Grand potential of free fermions on a two-dimensional net with coordination 3 and 4 at T = 1/2

The infinite net has sites A to E in each cell (r₁,r₂). The bonds are A–B, A–C(1,0), A–D(0,−1), B–C, B–D, B–E(0,−1), C–D(−1,0), C–E, D–E and their translates, where a bare letter means cell 0. Spinless fermions hop with the one-particle matrix h, whose elements are −1 on every bond, at zero chemical potential. With Boltzmann's constant 1, bound W = −T ln 2 − Ω, where Ω is the grand potential per site.

Bounds are rounded outwards (lower ones down, upper ones up), and the gaps between them come from the printed numbers.

Over h's eigenvalues ε, Ω = ⟨ε⟩/2 − T⟨ln 2cosh(ε/2T)⟩. So W is the mean of g(x) = (1/2) ln cosh(√x) over the spectrum of x = h². As a sum of T ln(1 + x/ν²) over Matsubara frequencies ν, g has derivatives of alternating sign. The largest absolute row sum of h is 4, so x ≤ 16.

Summing the squares in a row of hᵏ gives the diagonal of h²ᵏ.
At A and E, h²: 3×1² = 3; h⁴: 3² + 2×2² + 5×1² = 22; h⁶: 8² + 2×7² + 2×3² + 4×2² + 6×1² = 202; h⁸: 22² + 20² + 18² + 2×13² + 2×12² + 10² + 5² + 2×4² + 5×3² + 2² + 6×1² = 2046.
At B and D, h²: 4×1² = 4; h⁴: 4² + 3×2² + 4×1² = 32; h⁶: 9² + 2×8² + 7² + 2×3² + 5×2² + 4×1² = 300; h⁸: 32² + 21² + 2×20² + 2×13² + 2×12² + 5² + 5×4² + 4×3² + 3×2² + 2×1² = 3046.
At C, h²: 4×1² = 4; h⁴: 4² + 2×2² + 6×1² = 30; h⁶: 2×8² + 2×7² + 4×3² + 4×2² + 2×1² = 280; h⁸: 30² + 2×21² + 4×13² + 2×12² + 4×4² + 6×3² + 2×2² + 2×1² = 2874.

For k = 0, 1, …, the moments mₖ = ⟨xᵏ⟩ begin 1, 18/5, 138/5, 1284/5, 13058/5, 140088/5, 1558668/5, 3561304. The means of (16 − x)xᵏ begin 62/5, 30, 924/5, 7486/5, 13768, 136548.

A Gauss, Radau or Lobatto rule replaces the spectrum by a few weighted nodes with the same moments up to order K, fixing none, one or both ends of x's range as nodes. The others are the roots of a polynomial that is orthogonal under the weight which vanishes at those ends. The rule integrates a Hermite interpolant of g, whose remainder has one sign, so rules with a node at 0 give lower bounds and the others upper bounds.
K = 1: Lobatto gives (31/40) g(0) + (9/40) g(16), so W ≥ 0.372.
   Gauss gives g(18/5), so W ≤ 0.614.
K = 2: Radau gives (61/115) g(0) + (54/115) g(23/3), so W ≥ 0.488.
   Radau gives 0.9131 g(75/31) + (183/2105) g(16) ≈ 0.414 + 0.144, so W ≤ 0.558.
K = 3: Lobatto gives 0.4706 g(0) + 0.4949 g(154/25) + (113/3280) g(16) ≈ 0 + 0.444 + 0.057, so W ≥ 0.501.
   Gauss, from the roots of 61x² − 656x + 678, gives 0.71061 g(1.1583) + 0.2894 g(9.596) ≈ 0.1752 + 0.3482, so W ≤ 0.524.
K = 4: Radau, from the roots of 339x² − 4821x + 12779, gives 0.3740 g(0) + 0.4316 g(3.524) + 0.19435 g(10.697) ≈ 0 + 0.2605 + 0.2506, so W ≥ 0.5111.
   Radau, from the roots of 8697x² − 81383x + 67281, gives 0.6579 g(0.9165) + 0.327643 g(8.44111) + 0.01446 g(16) ≈ 0.13213 + 0.36290 + 0.02391, so W ≤ 0.5190.
K = 5: Lobatto, from the roots of 67281x² − 852234x + 1891991, gives 0.3411 g(0) + 0.4179 g(2.871) + 0.2345 g(9.796) + 0.006470 g(16) ≈ 0 + 0.2161 + 0.2859 + 0.0107, so W ≥ 0.5127.
   Gauss, from the roots of 71697x³ − 1274808x² + 5447017x − 2836350, gives 0.5641 g(0.6029) + 0.3027 g(5.734) + 0.13319 g(11.444) ≈ 0.07764 + 0.25877 + 0.17920, so W ≤ 0.5157.
K = 6: Radau, from the roots of 1418175x³ − 29838579x² + 173483556x − 230362469, gives 0.28294 g(0) + 0.38128 g(1.8833) + 0.23919 g(7.2342) + 0.096589 g(11.923) ≈ 0 + 0.1414 + 0.2393 + 0.1333, so W ≥ 0.5140.
   Radau, from the roots of 25817993x³ − 419524813x² + 1591540652x − 715543003, gives 0.5327 g(0.5181) + 0.29691 g(4.972) + 0.16754 g(10.76) + 0.0028215 g(16) ≈ 0.0638 + 0.2298 + 0.2168 + 0.0047, so W ≤ 0.5151.

Gaps are relative to the last row's midpoint, W ≈ 0.514, and some odd K are skipped.
K | W ≥ | W ≤ | gap/W
6 | 0.5140 | 0.5151 | 0.21%
7 | 0.51418 | 0.51459 | 0.080%
8 | 0.51433 | 0.51450 | 0.033%
10 | 0.514395 | 0.514420 | 0.0049%
12 | 0.5144044 | 0.5144084 | 0.00078%
14 | 0.51440580 | 0.51440643 | 0.00012%
15 | 0.51440591 | 0.51440617 | 5.1×10⁻⁵%
These rules and 20 exact moments took 0.2 s. The high-temperature series begins 9/10 − 23/20 + 214/75 − 110993/12600 ≈ −6.206, with growing terms. Over a range of T, K = 8 gives:
T | W ≥ | W ≤
2 | 0.209374 | 0.209375
1 | 0.357897 | 0.357899
1/2 | 0.51433 | 0.51450
1/4 | 0.6290 | 0.6328
1/8 | 0.694 | 0.709

Now reverse the hopping's sign on the A–B bonds.
At A, h²: 3×1² = 3; h⁴: 3² + 5×1² = 14; h⁶: 2×5² + 4² + 2×2² + 8×1² = 82.
At B, h²: 4×1² = 4; h⁴: 4² + 2² + 4×1² = 24; h⁶: 8² + 7² + 5² + 4² + 2² + 6×1² = 164.
At C, h²: 4×1² = 4; h⁴: 4² + 2² + 6×1² = 26; h⁶: 8² + 7² + 6² + 5² + 2×2² + 6×1² = 188.
At D, h²: 4×1² = 4; h⁴: 4² + 2² + 4×1² = 24; h⁶: 7² + 2×6² + 5² + 4×2² + 6×1² = 168.
At E, h²: 3×1² = 3; h⁴: 3² + 2² + 5×1² = 18; h⁶: 7² + 6² + 5² + 3×2² + 8×1² = 130.
The moments become 1, 18/5, 106/5, 732/5, 5442/5, 42248/5, …, first differing at m₂. With the same K for both models, it takes K = 3 to prove that this lowers Ω, by W ≥ 0.540 against the old bound, W ≤ 0.524.